Lehmann's and Ritz's bounds from two functions for a linear rotor in an axial field

(a) A linear rotor has H = L² + V with V = cos θ − (1/4) cos²θ, in units of its rotational constant. E₀ < E₁ < … are its levels with L_z = 2. Enclose E₀ and E₁ with 2 × 2 matrices.
(b) As in (a), with V = cos θ − cos²θ.
(c) As in (a), with V = cos θ − 2 cos²θ.

Bounds, including those on roots, are rounded outwards (lower ones down, upper ones up). Percentage gaps come from the rounded numbers as printed.

(a) Writing ψ = f(θ) sin²θ e^(2iϕ) turns H into −∇² + V on f, where ∇²f = f″ + 5f′ cot θ, with weight sin⁵θ, and V gains the constant 6. With c = cos θ ∈ [−1, 1] and the constant 6 included, V = −c²/4 + c + 6.

Without V, level n is n(n + 5). Since
  V − 19/4 = −c²/4 + c + 5/4 = (c + 1)(5/4 − c/4) ≥ 0
min–max gives E₂ ≥ 14 + 19/4 = 75/4.

Put K = H − 75/4, and take χ₁ = 1 and χ₂ = c. Then Kχ₁ = −c²/4 + c − 51/4 and Kχ₂ = −c³/4 + c² − 27c/4. Averaging over the normalized measure, ⟨cⁿ⁺²⟩/⟨cⁿ⟩ = (n + 1)/(n + 7) and odd moments vanish, so ⟨c²⟩ = 1/7, ⟨c⁴⟩ = 1/21 and ⟨c⁶⟩ = 5/231. Then
  A₁₁ = (χ₁, Kχ₁) = ⟨−c²/4 + c − 51/4⟩ = −1/28 − 51/4 = −179/14
  A₁₂ = (χ₁, Kχ₂) = ⟨−c³/4 + c² − 27c/4⟩ = 1/7
  A₂₂ = (χ₂, Kχ₂) = ⟨−c⁴/4 + c³ − 27c²/4⟩ = −1/84 − 27/28 = −41/42
  B₁₁ = (Kχ₁, Kχ₁) = ⟨c⁴/16 − c³/2 + 59c²/8 − 51c/2 + 2601/16⟩ = 1/336 + 59/56 + 2601/16 = 3436/21
  B₁₂ = (Kχ₁, Kχ₂) = ⟨c⁵/16 − c⁴/2 + 47c³/8 − 39c²/2 + 1377c/16⟩ = −1/42 − 39/14 = −59/21
  B₂₂ = (Kχ₂, Kχ₂) = ⟨c⁶/16 − c⁵/2 + 35c⁴/8 − 27c³/2 + 729c²/16⟩ = 5/3696 + 5/24 + 729/112 = 1552/231
and the overlaps are S = [[1, 0], [0, 1/7]]. A is negative definite, with determinant 7327/588.

Write E = 75/4 − s. Ritz's det(A + sS) = 0 is 84s² − 1648s + 7327 = 0, with roots of at least 12.80961 and 6.80942. Lehmann's det(B + sA) = 0 is 241791s² − 4750544s + 21177524 = 0, with roots of at most 12.80999 and 6.83733. The latter is Ritz's method for 1/K on the vectors Kχ, and gives lower bounds on E₀ and E₁, since K has no third negative level.

So 5.94001 ≤ E₀ ≤ 5.94039 and 11.91267 ≤ E₁ ≤ 11.94058, gaps of 0.0064% and 0.47% of the numerical spacing. The uncertified numerical values are 5.940042 and 11.916774.

(b) With c = cos θ ∈ [−1, 1] and the constant 6 included, V = −c² + c + 6.

Without V, level n is n(n + 5). Since
  V − 4 = −c² + c + 2 = (c + 1)(2 − c) ≥ 0
min–max gives E₂ ≥ 14 + 4 = 18.

Put K = H − 18, and take χ₁ = 1 and χ₂ = c. Then Kχ₁ = −c² + c − 12 and Kχ₂ = −c³ + c² − 6c. Averaging over the normalized measure, ⟨cⁿ⁺²⟩/⟨cⁿ⟩ = (n + 1)/(n + 7) and odd moments vanish, so ⟨c²⟩ = 1/7, ⟨c⁴⟩ = 1/21 and ⟨c⁶⟩ = 5/231. Then
  A₁₁ = (χ₁, Kχ₁) = ⟨−c² + c − 12⟩ = −1/7 − 12 = −85/7
  A₁₂ = (χ₁, Kχ₂) = ⟨−c³ + c² − 6c⟩ = 1/7
  A₂₂ = (χ₂, Kχ₂) = ⟨−c⁴ + c³ − 6c²⟩ = −1/21 − 6/7 = −19/21
  B₁₁ = (Kχ₁, Kχ₁) = ⟨c⁴ − 2c³ + 25c² − 24c + 144⟩ = 1/21 + 25/7 + 144 = 3100/21
  B₁₂ = (Kχ₁, Kχ₂) = ⟨c⁵ − 2c⁴ + 19c³ − 18c² + 72c⟩ = −2/21 − 18/7 = −8/3
  B₂₂ = (Kχ₂, Kχ₂) = ⟨c⁶ − 2c⁵ + 13c⁴ − 12c³ + 36c²⟩ = 5/231 + 13/21 + 36/7 = 1336/231
and the overlaps are S = [[1, 0], [0, 1/7]]. A is negative definite, with determinant 1612/147.

Write E = 18 − s. Ritz's det(A + sS) = 0 is 21s² − 388s + 1612 = 0, with roots of at least 12.1673 and 6.3088. Lehmann's det(B + sA) = 0 is 13299s² − 246221s + 1026776 = 0, with roots of at most 12.1705 and 6.3439.

So 5.8295 ≤ E₀ ≤ 5.8327 and 11.6561 ≤ E₁ ≤ 11.6912, gaps of 0.055% and 0.60% of the numerical spacing. The uncertified numerical values are 5.82993 and 11.66557.

(c) With c = cos θ ∈ [−1, 1] and the constant 6 included, V = −2c² + c + 6.

Without V, level n is n(n + 5). Since
  V − 3 = −2c² + c + 3 = (c + 1)(3 − 2c) ≥ 0
min–max gives E₂ ≥ 14 + 3 = 17.

Put K = H − 17, and take χ₁ = 1 and χ₂ = c. Then Kχ₁ = −2c² + c − 11 and Kχ₂ = −2c³ + c² − 5c. Averaging over the normalized measure, ⟨cⁿ⁺²⟩/⟨cⁿ⟩ = (n + 1)/(n + 7) and odd moments vanish, so ⟨c²⟩ = 1/7, ⟨c⁴⟩ = 1/21 and ⟨c⁶⟩ = 5/231. Then
  A₁₁ = (χ₁, Kχ₁) = ⟨−2c² + c − 11⟩ = −2/7 − 11 = −79/7
  A₁₂ = (χ₁, Kχ₂) = ⟨−2c³ + c² − 5c⟩ = 1/7
  A₂₂ = (χ₂, Kχ₂) = ⟨−2c⁴ + c³ − 5c²⟩ = −2/21 − 5/7 = −17/21
  B₁₁ = (Kχ₁, Kχ₁) = ⟨4c⁴ − 4c³ + 45c² − 22c + 121⟩ = 4/21 + 45/7 + 121 = 2680/21
  B₁₂ = (Kχ₁, Kχ₂) = ⟨4c⁵ − 4c⁴ + 33c³ − 16c² + 55c⟩ = −4/21 − 16/7 = −52/21
  B₂₂ = (Kχ₂, Kχ₂) = ⟨4c⁶ − 4c⁵ + 21c⁴ − 10c³ + 25c²⟩ = 20/231 + 1 + 25/7 = 1076/231
and the overlaps are S = [[1, 0], [0, 1/7]]. A is negative definite, with determinant 1340/147.

Write E = 17 − s. Ritz's det(A + sS) = 0 is 21s² − 356s + 1340 = 0, with roots of at least 11.311 and 5.6413. Lehmann's det(B + sA) = 0 is 11055s² − 188185s + 713484 = 0, with roots of at most 11.3226 and 5.7002.

So 5.6774 ≤ E₀ ≤ 5.6890 and 11.2998 ≤ E₁ ≤ 11.3587, gaps of 0.21% and 1.0% of the numerical spacing. The uncertified numerical values are 5.67938 and 11.32677.